Local energies for atoms coupled to cavities on a square pyramid

The bonds ⟨ij⟩ are 1–2, 1–4, 1–5, 2–3, 2–5, 3–4, 3–5, 4–5. N bosonic excitations hop by −Σ t(bᵢ†bⱼ + bⱼ†bᵢ). On sites 1, 2, 3 and 4 a two-level atom holds at most one, at energy δ, and elsewhere a cavity holds any number, at energy 0. Enclose the lowest eigenvalue E₀ for
  (a) N = 3; t = 2 on 1–2, 1–4, 2–3, 3–4 and 3 elsewhere; δ = −2
  (b) N = 3; t = 1; δ = 4
  (c) N = 3; t = 3; δ = −1

Bounds are rounded outwards (lower ones down, upper ones up). Percentages come from the rounded numbers as printed.

(a) Use the symmetric wavefunction ψ of the N positions, labelled by the sites' occupations. A hop from a site with n bosons then carries a factor n. No off-diagonal element is positive, so by Perron–Frobenius some ground state is nonnegative and has every symmetry. Up to the site permutations (1 2 3 4) and (1 3), the amplitudes (with their weights) are ψ₁ on 11100 (24), ψ₂ on 11001 (24), ψ₃ on 10101 (12), ψ₄ on 10002 (12), ψ₅ on 00003 (1). The weight w counts the configurations that share an amplitude, times N!/Π nᵢ!. H is symmetric for the squared norm Σ wψ², and ⟨H⟩ = Σ wψ(Hψ)/Σ wψ². On the amplitudes, H acts as
  (Hψ)₁ = −10ψ₁ − 6ψ₂ − 3ψ₃
  (Hψ)₂ = −6ψ₁ − 4ψ₂ − 4ψ₃ − 6ψ₄
  (Hψ)₃ = −6ψ₁ − 8ψ₂ − 4ψ₃ − 6ψ₄
  (Hψ)₄ = −12ψ₂ − 6ψ₃ − 6ψ₄ − 3ψ₅
  (Hψ)₅ = −36ψ₄
The row sums are −19, −20, −24, −27, −36, so E₀ ≥ −36 (Gershgorin).

For any positive ψ, the lowest level is a weighted average of the entry-by-entry ratios Hψ/ψ, as the overlap of ψ with that nonnegative ground state shows. So the least ratio is a lower bound (Barta), while ⟨H⟩ is an upper bound. ψ = (2, 3, 3, 4, 6) gives Hψ = (−47, −60, −72, −96, −144), with ratios −23.5, −20, −24, −24, −24. The least gives E₀ ≥ −24, and ⟨H⟩ = (−2256 − 4320 − 2592 − 4608 − 864)/(96 + 216 + 108 + 192 + 36) = −610/27 ≤ −22.5925.

ψ = (4, 5, 6, 8, 13) gives Hψ = (−88, −116, −136, −183, −288), with ratios of about −22, −23.2, −22.67, −22.875, −22.15. The least gives E₀ ≥ −116/5 = −23.2, and ⟨H⟩ = (−8448 − 13920 − 9792 − 17568 − 3744)/(384 + 600 + 432 + 768 + 169) ≤ −22.7250.

ψ = (24, 32, 38, 51, 81) gives Hψ = (−546, −730, −858, −1161, −1836), with ratios of about −22.75, −22.81, −22.58, −22.76, −22.67. The least gives E₀ ≥ −365/16 = −22.8125, and ⟨H⟩ = (−314496 − 560640 − 391248 − 710532 − 148716)/(13824 + 24576 + 17328 + 31212 + 6561) ≤ −22.7337.

Hence −22.8125 ≤ E₀ ≤ −22.7337, a gap of 0.47% of the trial energy's depth below the best unsymmetrized configuration (at −6). Numerically (uncertified) E₀ ≈ −22.7341, so the lower bound has over 99% of the slack.

(b) Now
  (Hψ)₁ = 10ψ₁ − 2ψ₂ − ψ₃
  (Hψ)₂ = −2ψ₁ + 8ψ₂ − 2ψ₃ − 2ψ₄
  (Hψ)₃ = −2ψ₁ − 4ψ₂ + 8ψ₃ − 2ψ₄
  (Hψ)₄ = −4ψ₂ − 2ψ₃ + 2ψ₄ − ψ₅
  (Hψ)₅ = −12ψ₄
The row sums are 7, 2, 0, −5, −12, so E₀ ≥ −12.

ψ = (1, 1, 1, 2, 6) gives Hψ = (7, 0, −2, −8, −24), with ratios 7, 0, −2, −4, −4. The least gives E₀ ≥ −4, and ⟨H⟩ = (168 − 24 − 192 − 144)/(24 + 24 + 12 + 48 + 36) = −4/3 ≤ −1.3333.

ψ = (1, 2, 2, 6, 20) gives Hψ = (4, −2, −6, −20, −72), with ratios of about 4, −1, −3, −3.33, −3.6. The least gives E₀ ≥ −18/5 = −3.6, and ⟨H⟩ = (96 − 96 − 144 − 1440 − 1440)/(24 + 96 + 48 + 432 + 400) = −3.024.

ψ = (2, 6, 7, 24, 88) gives Hψ = (1, −18, −20, −78, −288), with ratios of about 0.5, −3, −2.86, −3.25, −3.27. The least gives E₀ ≥ −36/11 ≥ −3.2728, and ⟨H⟩ = (48 − 2592 − 1680 − 22464 − 25344)/(96 + 864 + 588 + 6912 + 7744) ≤ −3.2110.

Hence −3.2728 ≤ E₀ ≤ −3.2110, a gap of 1.9% of the trial energy's depth below the best unsymmetrized configuration (at 0). Numerically E₀ ≈ −3.2200, so the lower bound has 85% of the slack.

(c) Now
  (Hψ)₁ = −9ψ₁ − 6ψ₂ − 3ψ₃
  (Hψ)₂ = −6ψ₁ − 2ψ₂ − 6ψ₃ − 6ψ₄
  (Hψ)₃ = −6ψ₁ − 12ψ₂ − 2ψ₃ − 6ψ₄
  (Hψ)₄ = −12ψ₂ − 6ψ₃ − 7ψ₄ − 3ψ₅
  (Hψ)₅ = −36ψ₄
The row sums are −18, −20, −26, −28, −36, so E₀ ≥ −36.

ψ = (2, 2, 3, 3, 5) gives Hψ = (−39, −52, −60, −78, −108), with ratios −19.5, −26, −20, −26, −21.6. The least gives E₀ ≥ −26, and ⟨H⟩ = (−1872 − 2496 − 2160 − 2808 − 540)/(96 + 96 + 108 + 108 + 25) = −9876/433 ≤ −22.8083.

ψ = (6, 8, 10, 13, 20) gives Hψ = (−132, −190, −230, −307, −468), with ratios of about −22, −23.75, −23, −23.62, −23.4. The least gives E₀ ≥ −95/4 = −23.75, and ⟨H⟩ = (−19008 − 36480 − 27600 − 47892 − 9360)/(864 + 1536 + 1200 + 2028 + 400) ≤ −23.2813.

ψ = (19, 28, 34, 46, 71) gives Hψ = (−441, −650, −794, −1075, −1656), with ratios of about −23.21, −23.21, −23.35, −23.37, −23.32. The least gives E₀ ≥ −1075/46 ≥ −23.3696, and ⟨H⟩ = (−201096 − 436800 − 323952 − 593400 − 117576)/(8664 + 18816 + 13872 + 25392 + 5041) ≤ −23.3032.

Hence −23.3696 ≤ E₀ ≤ −23.3032, a gap of 0.33% of the trial energy's depth below the best unsymmetrized configuration (at −3). Numerically E₀ ≈ −23.3035, so the lower bound has over 99% of the slack.